Three charges: a lower bound from the local energy, built term by term

Particles 1 and 2 move with masses 1 and 1 and charges −1 and −3, around a fixed particle 3 of charge 4. The distances of 1 and 2 from 3 are a and b, and from each other u. Throughout, ∇² stands for Σ∇ᵢ²/mᵢ and ∇f·∇g for Σ∇ᵢf·∇ᵢg/mᵢ, summed over the moving particles. E is the ground-state energy. In units with ħ = 1, in which the Coulomb energy of unit charges at unit distance is 1,
  H = −∇²/2 + V, with V = −4/a − 12/b + 3/u.
A large variational calculation gives E ≈ −72.563 (computed), and the continuum starts at −72. The task is to prove a lower bound without a basis set.

The configurations are |a − b| ≤ u ≤ a + b. The cosines of the triangle's angles at 1, 2 and 3 are c₁ = (a² + u² − b²)/(2au), c₂ = (b² + u² − a²)/(2bu) and c = (a² + b² − u²)/(2ab). The lowest state is unique and has no nodes, so it is a function of a, b and u. With Δ = ∇²,
  |∇a|² = 1, |∇b|² = 1, |∇u|² = 2, ∇a·∇b = 0, ∇a·∇u = c₁, ∇b·∇u = c₂, Δa = 2/a, Δb = 2/b, Δu = 4/u.

The local energy of φ = exp(−S) is
  W = Hφ/φ = V + ΔS/2 − |∇S|²/2.
For any state ψ of this form, integration by parts gives ⟨ψ|H − W|ψ⟩ = ∫|∇ψ − ψ∇φ/φ|²/2 ≥ 0, so E ≥ inf W (Barta's inequality). Here S must be finite inside the region. It may have cusps, but no kink across a surface, which would add a delta function to W. W is concave in the coefficients of S, so optimizing them is a convex problem with one constraint for each configuration, and only a few constraints are active. Adding a multiple of f to S changes W at the rate Δf/2 − ∇S·∇f. It can raise the best bound by at most its coefficient times the sum of these rates, weighted by the active constraints' Lagrange multipliers. Limits are for ε → 0⁺. Where W diverges, the constraint is that its leading coefficient is not negative, and the rates are those of that coefficient. The rates use the printed coefficients. Multipliers and optimized values are only computed. The multipliers add up to 1, apart from those where W diverges, and negligible ones are left out. “Proved” means that W ≥ the bound, with its denominators cleared, was verified rigorously for all configurations by Bernstein subdivision. Proved bounds are rounded down, and the gaps and their percentages come from the bounds and E as printed.

Start with S = αa + βb + γu, for which
  W = (α − 4)/a + (β − 12)/b + (2γ + 3)/u − α²/2 − β²/2 − γ² − αγc₁ − βγc₂.
With γ = 0, β = 12 and α = 4, E ≥ −80 is proved, which leaves a gap of 7.4 to the computed E.
At the optimum, the active constraints are:
  (1) a = 0.5, b = 1/ε + 0.5, u = 1/ε (particle 2 far away, in line on the same side of 3): W → −α²/2 + αγ − β²/2 − βγ − γ² + 2α − 8, multiplier 0.5
  (2) a = 1/ε + 0.5, b = 0.5, u = 1/ε (particle 1 far away, in line on the same side of 3): W → −α²/2 − αγ − β²/2 + βγ − γ² + 2β − 24, multiplier 0.5
  (3) a = 0.5 + ε, b = ε, u = 0.5 (particle 2 at 3, in line on the same side of 3): εW → β − 12, multiplier 11
  (4) a = ε, b = 0.5 + ε, u = 0.5 (particle 1 at 3, in line on the same side of 3): εW → α − 4, multiplier 3
Constraint (1) lies on a = ℓ, b = 1/ε + ℓ, u = 1/ε for some ℓ, where
  W → (α − 4)/ℓ − (α − γ)²/2 − (β + γ)²/2.

Each new term comes from a scan of simple ones, with constants sized from the variational wave function. Every candidate in turn is added, with all the coefficients roughly optimized, and one is picked by how much of the gap it closes, with a penalty for a long Δf. The other candidates shown are sampled afterwards, favouring those that gain, but leaving out any that beat it or nearly tie. Pairs of the candidates shown are tried too, though some may be skipped. A pair is kept only if it looks clearly better than those tried that include the term picked and have no tiny coefficient. The search also tries dropping a term that it added earlier, or changing any constant in it. These tries are reported only when they are adopted.

Round 1. About 160 candidates are tried for a term δf, including these:
  f = ln(0.05 + b²), Δf = 6/(0.05 + b²) − 4b²/(0.05 + b²)².
  f = b²/(10 + a + b + u), Δf = 6/(10 + a + b + u) − 2b²/(a(10 + a + b + u)²) − 4b²/(u(10 + a + b + u)²) − 2b(3 + 2c₂)/(10 + a + b + u)² + 4b²(2 + c₁ + c₂)/(10 + a + b + u)³.
  f = a²/(b + u), Δf = 6/(b + u) − 2a²/(b(b + u)²) − 4a²/(u(b + u)²) − 4ac₁/(b + u)² + 2a²(3 + 2c₂)/(b + u)³.
  f = ab/(a + b), Δf = 2(a⁴ + b⁴)/(ab(a + b)³).
  f = (a − b)²/(5 + a + b)², Δf = 4(a − b)/(a(5 + a + b)²) − 4(a − b)/(b(5 + a + b)²) + 4/(5 + a + b)² − 4(a − b)²/(a(5 + a + b)³) − 4(a − b)²/(b(5 + a + b)³) + 12(a − b)²/(5 + a + b)⁴.
One more from the sample is left out, because its weighted sum of rates is unreliable.
With all the coefficients optimized again:
  f | rates at (1), (2), (3), (4) | weighted sum | best δ | bound
  ln(0.05 + b²) | 0, −36, 0, 0 | −18 | no gain (meaning under about 1% of what is left to gain)
  b²/(10 + a + b + u) | −6.5, 0, 0, −0.0021 | −3.3 | no gain
  a²/(b + u) | 0, −6, −1, 0 | −14 | −0.39 | −77.5
  ab/(a + b) | −2, −10, 1, 1 | 8 | 0.79 | −77.2
  (a − b)²/(5 + a + b)² | 0, 0, −0.036, −0.036 | −0.50 | no gain
Keep ab/(a + b), so that S = αa + βb + γu + δab/(a + b).
With δ = 0.8, γ = 0, β = 11.21 and α = 3.21, E ≥ −77.3 is proved, which leaves a gap of 4.7.
At the optimum, the active constraints are:
  (1) a = 1/ε² + 1/ε, b = 1/ε, u = 1/ε² (both far away, in line on the same side of 3): W → −α²/2 − αγ − β²/2 + βγ − βδ − γ² + γδ − δ²/2, multiplier 0.57
  (2) a = 1/ε², b = 1/ε, u = 1/ε² + 1/ε (both far away, in line on opposite sides of 3): W → −α²/2 − αγ − β²/2 − βγ − βδ − γ² − γδ − δ²/2, multiplier 0.43
  (3) a = ε, b = 0.06ε, u = 1.06ε (both at 3, in line on opposite sides of 3): the coefficient of 1/ε in W, multiplier 0.71
  (4) a = 0.06ε, b = ε, u = 1.06ε (both at 3, in line on opposite sides of 3): the coefficient of 1/ε in W, multiplier 0.15

Round 2. About 160 candidates are tried for a term ηf, including these:
  f = ln(1/200 + b²), Δf = 6/(1/200 + b²) − 4b²/(1/200 + b²)².
  f = (b − u)²/(0.5 + b + u), Δf = 4(b − u)/(b(0.5 + b + u)) − 8(b − u)/(u(0.5 + b + u)) + 2(3 − 2c₂)/(0.5 + b + u) − 2(b − u)²/(b(0.5 + b + u)²) − 4(b − u)²/(u(0.5 + b + u)²) + 4(b − u)/(0.5 + b + u)² + 2(3 + 2c₂)(b − u)²/(0.5 + b + u)³.
  f = a²/(b + u).
  f = ln(1 + a), Δf = 2/(a(1 + a)) − 1/(1 + a)².
  f = ln(1 + a + u), Δf = 2/(a(1 + a + u)) + 4/(u(1 + a + u)) − (3 + 2c₁)/(1 + a + u)².
  f = 1/(0.5 + a + b), Δf = −2/(a(0.5 + a + b)²) − 2/(b(0.5 + a + b)²) + 4/(0.5 + a + b)³.
  f = u²/(0.5 + u), Δf = 12/(0.5 + u) − 12u/(0.5 + u)² + 4u²/(0.5 + u)³.
With all the coefficients optimized again:
  f | rates at (1), (2), (3), (4) | weighted sum | best η | bound
  ln(1/200 + b²) | 0, 0, 0, 0 | 0 | no gain
  (b − u)²/(0.5 + b + u) | 45, 21, 0, 0 | 35 | 0.10 | −76.8
  a²/(b + u) | −3.21, 20.8, −10.1, 1.43 | 0.16 | no gain
  ln(1 + a) | 0, 0, 1, 17 | 3.3 | 2.7 | −74.2
  ln(1 + a + u) | 0, 0, 2.9, 19 | 4.9 | 0.099 | −77.0
  1/(0.5 + a + b) | 0, 0, −71, −71 | −61 | −0.33 | −75.5
  u²/(0.5 + u) | 8.8, −15, 0, 0 | −1.4 | −0.12 | −77.1
Keep ln(1 + a), so that S = αa + βb + γu + δab/(a + b) + η ln(1 + a).
With η = 3, δ = 0.75, γ = −0.04, β = 11.38 and α = 0.5, E ≥ −74.25 is proved, which leaves a gap of 1.7.
At the optimum, the active constraints are:
  (1) a = 0.432, b = 0.065, u = 0.497 (in line on opposite sides of 3): multiplier 0.46
  (2) a = 0.899, b = 0.072, u = 0.827 (in line on the same side of 3): multiplier 0.35
  (3) a = 1/ε² + 1/ε, b = 1/ε, u = 1/ε² (both far away, in line on the same side of 3): W → −α²/2 − αγ − β²/2 + βγ − βδ − γ² + γδ − δ²/2, multiplier 0.1
  (4) a = 0.106, b = 1/ε + 0.106, u = 1/ε (particle 2 far away, in line on the same side of 3): multiplier 0.09

Round 3. About 150 candidates are tried for a term ζf, including these:
  f = ln(0.5 + a), Δf = 2/(a(0.5 + a)) − 1/(0.5 + a)².
  f = 1/(5 + a + b), Δf = −2/(a(5 + a + b)²) − 2/(b(5 + a + b)²) + 4/(5 + a + b)³.
  f = u²/(0.5 + u).
  f = ln(0.02 + b²), Δf = 6/(0.02 + b²) − 4b²/(0.02 + b²)².
  f = (a − b)²/(1 + u)², Δf = 4(a − b)/(a(1 + u)²) − 4(a − b)/(b(1 + u)²) + 4/(1 + u)² − 8(a − b)²/(u(1 + u)³) + 8(a − b)(c₂ − c₁)/(1 + u)³ + 12(a − b)²/(1 + u)⁴.
  f = ln(1/200 + b²).
With all the coefficients optimized again:
  f | rates at (1), (2), (3), (4) | weighted sum | best ζ | bound
  ln(0.5 + a) | −0.85, −0.92, 0, 7.6 | −0.029 | no gain
  1/(5 + a + b) | −0.095, −0.016, 0, 0 | −0.049 | −1.2 | −74.17
  u²/(0.5 + u) | −7.3, 11, 12, −7.3 | 1.0 | 0.22 | −74.05
  ln(0.02 + b²) | 46, 34, 0, 0 | 33 | 0.017 | −73.83
  (a − b)²/(1 + u)² | 0.67, −4.3, 0, 0 | −1.2 | −0.35 | −73.98
  ln(1/200 + b²) | 58, 24, 0, 0 | 35 | 0.0067 | −74.16
Keep ln(0.02 + b²), so that S = αa + βb + γu + δab/(a + b) + η ln(1 + a) + ζ ln(0.02 + b²).
With ζ = 0.017, η = 3, δ = 0.7, γ = −0.037, β = 11.312 and α = 0.43, E ≥ −73.85 is proved, which leaves a gap of 1.3.
At the optimum, the active constraints are:
  (1) a = 1.324, b = 0.124, u = 1.2 (in line on the same side of 3): multiplier 0.447
  (2) a = 0.464, b = 0.095, u = 0.559 (in line on opposite sides of 3): multiplier 0.43
  (3) a = 0.26, b = 0.02, u = 0.28 (in line on opposite sides of 3): multiplier 0.07
  (4) a = 0.09, b = 1/ε + 0.09, u = 1/ε (particle 2 far away, in line on the same side of 3): multiplier 0.05
  (5) a = 0.375, b = 0.016, u = 0.359 (in line on the same side of 3): multiplier 0.003

Round 4. About 150 candidates are tried for a term κf, including these:
  f = ab/(1 + a + b + u), Δf = 2a/(b(1 + a + b + u)) + 2b/(a(1 + a + b + u)) − 2a(2 + c₂)/(1 + a + b + u)² − 4ab/(u(1 + a + b + u)²) − 2b(2 + c₁)/(1 + a + b + u)² + 4ab(2 + c₁ + c₂)/(1 + a + b + u)³.
  f = (b − u)²/(1 + a), Δf = 4(b − u)/(b(1 + a)) − 8(b − u)/(u(1 + a)) + 2(3 − 2c₂)/(1 + a) − 2(b − u)²/(a(1 + a)²) + 4c₁(b − u)/(1 + a)² + 2(b − u)²/(1 + a)³.
  f = (b − u)²/(0.5 + a), Δf = 4(b − u)/(b(0.5 + a)) − 8(b − u)/(u(0.5 + a)) + 2(3 − 2c₂)/(0.5 + a) − 2(b − u)²/(a(0.5 + a)²) + 4c₁(b − u)/(0.5 + a)² + 2(b − u)²/(0.5 + a)³.
  f = ln(1 + a + u).
  f = au/(a + u), Δf = 2(2a⁴ + a³u − ab²u + au³ + u⁴)/(au(a + u)³).
With all the coefficients optimized again:
  f | rates at (1), (2), (3), (4), (5) | weighted sum | best κ | bound
  ab/(1 + a + b + u) | −1.6, −0.40, 6.1, 3.6, 11 | −0.25 | no gain
  (b − u)²/(1 + a) | 17, −5.6, −18, 0.076, −14 | 3.9 | 0.030 | −73.78
  (b − u)²/(0.5 + a) | 22, −8.7, −31, −0.15, −23 | 3.8 | 0.055 | −73.76
  ln(1 + a + u) | 2.9, −6.1, −5.3, 0, 7.9 | −1.7 | −0.17 | −73.67
  au/(a + u) | 3.0, −2.5, −1.9, 7.2, 3.6 | 0.50 | 0.78 | −73.56
Keep au/(a + u), so that S = αa + βb + γu + δab/(a + b) + η ln(1 + a) + ζ ln(0.02 + b²) + κau/(a + u).
With κ = 0.8, ζ = 0.015, η = 3, δ = 0.6, γ = −0.25, β = 11.418 and α = −0.09, E ≥ −73.59 is proved, which leaves a gap of 1.0.
At the optimum, the active constraints are:
  (1) a = 0.8, b = 0.105, u = 0.799 (86° apart as seen from 3): multiplier 0.88
  (2) a = 0.309, b = 0.019, u = 0.31 (91° apart as seen from 3): multiplier 0.07
  (3) a = 0.08, b = 0.57, u = 0.49 (in line on the same side of 3): multiplier 0.05

Round 5. About 150 candidates are tried for a term νf, including these:
  f = bu/(b + u), Δf = −2(a²bu − 2b⁴ − b³u − bu³ − u⁴)/(bu(b + u)³).
  f = ln(1 + a² + b²), Δf = 12/(1 + a² + b²) − 4a²/(1 + a² + b²)² − 4b²/(1 + a² + b²)².
  f = a/(2 + b + u), Δf = 2/(a(2 + b + u)) − 2a/(b(2 + b + u)²) − 4a/(u(2 + b + u)²) − 2c₁/(2 + b + u)² + 2a(3 + 2c₂)/(2 + b + u)³.
  f = a²/(1 + a + b + u), Δf = 6/(1 + a + b + u) − 2a²/(b(1 + a + b + u)²) − 4a²/(u(1 + a + b + u)²) − 2a(3 + 2c₁)/(1 + a + b + u)² + 4a²(2 + c₁ + c₂)/(1 + a + b + u)³.
  f = ln(0.05 + b²).
  f = u²/(a + b), Δf = 12/(a + b) − 2u²/(a(a + b)²) − 2u²/(b(a + b)²) − 4u(c₁ + c₂)/(a + b)² + 4u²/(a + b)³.
  f = ab/(a + b + u), Δf = 2a/(b(a + b + u)) + 2b/(a(a + b + u)) − 2a(2 + c₂)/(a + b + u)² − 4ab/(u(a + b + u)²) − 2b(2 + c₁)/(a + b + u)² + 4ab(2 + c₁ + c₂)/(a + b + u)³.
The rates are left out, because not all their weighted sums are reliable.
With all the coefficients optimized again:
  f | best ν | bound
  bu/(b + u) | −0.70 | −73.32
  ln(1 + a² + b²) | no gain
  a/(2 + b + u) | no gain
  a²/(1 + a + b + u) | no gain
  ln(0.05 + b²) | 0.012 | −73.53
  u²/(a + b) | 0.045 | −73.51
  ab/(a + b + u) | 1.3 | −73.44
Keep bu/(b + u), so that S = αa + βb + γu + δab/(a + b) + η ln(1 + a) + ζ ln(0.02 + b²) + κau/(a + u) + νbu/(b + u).
With ν = −0.7, κ = 0.9, ζ = 0.007, η = 2.5, δ = 0.98, γ = −0.27, β = 11.725 and α = 0.23, E ≥ −73.35 is proved, which leaves a gap of 0.79.

In all, S = 0.23a + 11.725b − 0.27u + 0.98ab/(a + b) + 2.5 ln(1 + a) + 0.007 ln(0.02 + b²) + 0.9au/(a + u) − 0.7bu/(b + u)
gives E ≥ −73.35. The gap is 11% of the first one, and 140% of the binding energy. Optimized, all the terms give −73.32, and leaving out one that was added earlier would give:
  without ab/(a + b): −74.8
  without ln(1 + a): −76.2
  without ln(0.02 + b²): −73.45
  without au/(a + u): −73.66